Casimir bounds for Mn₁₂ as a square cupola

All 12 sites are Mn³⁺ (s = 2). H = Σ J Sᵢ·Sⱼ over 20 bonds (model values, cm⁻¹):
J = 10 on 1–9, 2–9, 3–10, 4–10, 5–11, 6–11, 7–12, 8–12
J = 4 on 1–2, 1–8, 2–3, 3–4, 4–5, 5–6, 6–7, 7–8, 9–10, 9–12, 10–11, 11–12
Bound E₀, the lowest of its 2.4×10⁸ energies, by splitting H into solvable pieces.

Bounds are rounded outwards (lower ones down, upper ones up). Gaps, the slack and its shares come from the printed numbers.

If H is a sum of pieces, E₀ is at least the sum of their lowest eigenvalues. S(A) sums the spins on the sites A, so S(A)² = Σ s(s+1) + 2Σ Sᵢ·Sⱼ. Two such spins of sizes a and b, coupled to c (written a ⊗ b → c), have S(A)·S(B) = [c(c+1) − a(a+1) − b(b+1)]/2. Images are under the 8 symmetries generated by (1 2)(3 8)(4 7)(5 6)(10 12) and (1 3 5 7)(2 4 6 8)(9 10 11 12).

Minimizing each bond, E₀ ≥ −12×4×2×(2 + 1) − 8×10×2×(2 + 1) = −768. That would need S₉·S(1,2,10,12) = −4×6 = −24, below its minimum −18.

A star is a site with some of its neighbours. A linear program shares the couplings among stars:
  2 S₉·S(1,2,10,12) ≥ −2×2×(8 + 1) = −36; likewise S₁₀·S(3,4,9,11), S₁₁·S(5,6,10,12) and S₁₂·S(7,8,9,11)
  2 S₁·S(2,8,9) ≥ −2×2×(6 + 1) = −28 [8 images]
  6 S₉·S(1,2) ≥ −6×2×(4 + 1) = −60; likewise S₁₀·S(3,4), S₁₁·S(5,6) and S₁₂·S(7,8)
Pairs in several pieces get their full J: 2×2 = 4 on 1–2, 1–8, 9–10; 6 + 2×2 = 10 on 1–9 (and pairs equivalent by symmetry). So E₀ ≥ −4×36 − 8×28 − 4×60 = −608. No weights do better: ⟨Sᵢ·Sⱼ⟩ = −5 on 1–2, 1–9, 2–9, 3–4, 3–10, 4–10, 5–6, 5–11, 6–11, 7–8, 7–12, 8–12; −4 on 1–8, 2–3, 4–5, 6–7, 9–10, 9–12, 10–11, 11–12 obeys all such inequalities at this energy. But it makes S(1,2,9)² = 18 + 2×(−3×5) = −12, below its minimum 0.

Adding triangles:
  2 S₉·S(1,2,10) ≥ −2×2×(6 + 1) = −28 [8 images]
  2 S₁·S(8,9) ≥ −2×2×(4 + 1) = −20 [8 images]
  2 S(1,2,9)² ≥ 0; likewise S(3,4,10)², S(5,6,11)² and S(7,8,12)²
Pairs in several pieces get their full J: 2×2 = 4 on 1–8, 9–10; 4 + 3×2 = 10 on 1–9 (and pairs equivalent by symmetry). Subtract the squares' s(s+1) terms, 24×6 = 144. So E₀ ≥ −8×28 − 8×20 − 144 = −528. Bicliques such as S(1,12)·S(8,9) gain nothing.

S(A)², S(B)² and S(A)·S(B) commute, so mixed pieces are solvable too, bonded or not:
  (8/3) S₉·S(1,2,10,12) + (1/3) S(1,2,10,12)² is least at 2 ⊗ 8 → 6: (8/3)×(−18) + (1/3)×72 = −24 [4 images]
  −(2/3) S₉·S(3,4,10) + (1/3) S(3,4,10)² is least at 2 ⊗ 2 → 4: −(2/3)×4 + (1/3)×6 = −2/3 [8 images]
  2 S₁·S(8,9) ≥ −2×2×(4 + 1) = −20 [8 images]
  4 S₉·S(1,2) + S(1,2)² is least at 2 ⊗ 4 → 2: 4×(−10) + 20 = −20 [4 images]
  −(4/3) S₉·S₁₁ ≥ −(4/3)×2×2 = −16/3; likewise S₁₀·S₁₂
Pairs in several pieces get their full J: 2 + 3×2/3 = 4 on 1–2; 2×2 = 4 on 1–8; 4 + 8/3 + 2 + 2×2/3 = 10 on 1–9; 2/3 − 2/3 = 0 on 1–10, 1–12; 2×8/3 − 2×2/3 = 4 on 9–10; 2×2/3 − 4/3 = 0 on 9–11 (and pairs equivalent by symmetry). Subtract the squares' s(s+1) terms, (64/3)×6 = 128. So E₀ ≥ −4×24 − 8×2/3 − 8×20 − 4×20 − 2×16/3 − 128 = −480.

Any state's mean energy bounds E₀ from above. A collinear state with 3, 4, 7, 8, 9, 11 down frustrates 1–2, 3–4, 5–6, 7–8 and gives −8×40 − 8×16 + 4×16 = −384. In a coupled state Sᵢ acts as gᵢS(A) (projection theorem), with g = 1 at first. Joining A to B adds the energy K times the product S(A)·S(B), where K = Σ J gᵢgⱼ over the bonds between them:
  Align S(5,10) to 4: g = 1/2.
  Align S(6,12) to 4: g = 1/2.
  Align S(8,9) to 4: g = 1/2.
  S₁ with S(8,9), 2 ⊗ 4 → 2: product (6 − 6 − 20)/2 = −10, K = 4×(1/2) + 10×(1/2) = 7, energy −70; g scales by (6 − 10)/6 = −2/3 and 5/3.
  S(1,8,9) with S₃, 2 ⊗ 2 → 4: product (20 − 6 − 6)/2 = 4, K = 0, energy 0; g scales by 1/2 and 1/2.
  S(1,3,8,9) with S₂, 4 ⊗ 2 → 2: product (6 − 20 − 6)/2 = −10, K = 4×(−1/3) + 4×(1/2) + 10×(5/12) = 29/6, energy −145/3; g scales by (20 − 10)/6 = 5/3 and −2/3.
  S(6,12) with S₇, 4 ⊗ 2 → 2: product (6 − 20 − 6)/2 = −10, K = 4×(1/2) + 10×(1/2) = 7, energy −70; g scales by (20 − 10)/6 = 5/3 and −2/3.
  S(1,2,3,8,9) with S₁₁, 2 ⊗ 2 → 4: product (20 − 6 − 6)/2 = 4, K = 0, energy 0; g scales by 1/2 and 1/2.
  S(1,2,3,8,9,11) with S(6,7,12), 4 ⊗ 2 → 2: product (6 − 20 − 6)/2 = −10, K = 4×(−2/3)×(25/72) + 10×(25/72)×(5/6) + 4×(25/72)×(5/6) + 10×(1/2)×(5/6) + 4×(1/2)×(5/6) = 215/24, energy −1075/12; g scales by (20 − 10)/6 = 5/3 and −2/3.
  S(1,2,3,6,7,8,9,11,12) with S₄, 2 ⊗ 2 → 4: product (20 − 6 − 6)/2 = 4, K = 4×(25/36) = 25/9, energy 100/9; g scales by 1/2 and 1/2.
  S(1,2,3,4,6,7,8,9,11,12) with S(5,10), 4 ⊗ 4 → 0: product (0 − 20 − 20)/2 = −20, K = 10×(25/72)×(1/2) + 4×(1/2)×(1/2) + 10×(1/2)×(1/2) + 4×(−5/18)×(1/2) + 4×(125/432)×(1/2) + 10×(5/12)×(1/2) + 4×(5/12)×(1/2) = 883/108, energy −4415/27.
So E₀ ≤ −2×70 − 145/3 − 1075/12 + 100/9 − 4415/27 < −430.32, with S = 0.

method | certified E₀ | relative gap to −456.24
20 bonds | ≥ −768.00 | 68%
+ 76 stars | ≥ −608.00 | 33%
+ 4 triangles | ≥ −528.00 | 16%
+ 5 bicliques | ≥ −528.00 | 16%
26 pieces as above | ≥ −480.00 | 5.2%
SDP, ⟨O†O⟩ ≥ 0 for O linear in the spins (12 moments, <0.1 s) | ≥ −576.01 | 26%
SDP, O quadratic (321 moments, 0.3 s) | ≥ −458.36 | 0.46%
collinear | ≤ −384.00 | 16%
coupled | ≤ −430.32 | 5.7%
matrix-product state (80 multiplets kept, S = 0, 2 s) | ≤ −456.24 | 0

Uncertified ⟨Sᵢ·Sⱼ⟩, averaged over images, in the matrix-product state (coupled state in brackets): 3.54 (2.80) on 1–2, −4.88 (−5.00) on 1–8, −4.71 (−4.23) on 1–9, −3.62 (−3.53) on 9–10. The last split's slack, −456.24 + 480 = 23.76, divides among its pieces by how far their means in that state (from unrounded correlations) exceed their minima:
piece | mean | minimum | share with images
2 S₁·S(8,9) | −19.18 | −20 | 28%
4 S₉·S(1,2) + S(1,2)² | −18.61 | −20 | 23%
(8/3) S₉·S(1,2,10,12) + (1/3) S(1,2,10,12)² | −22.75 | −24 | 21%
−(2/3) S₉·S(3,4,10) + (1/3) S(3,4,10)² | −0.12 | −2/3 | 18%
−(4/3) S₉·S₁₁ | −4.2 | −16/3 | 10%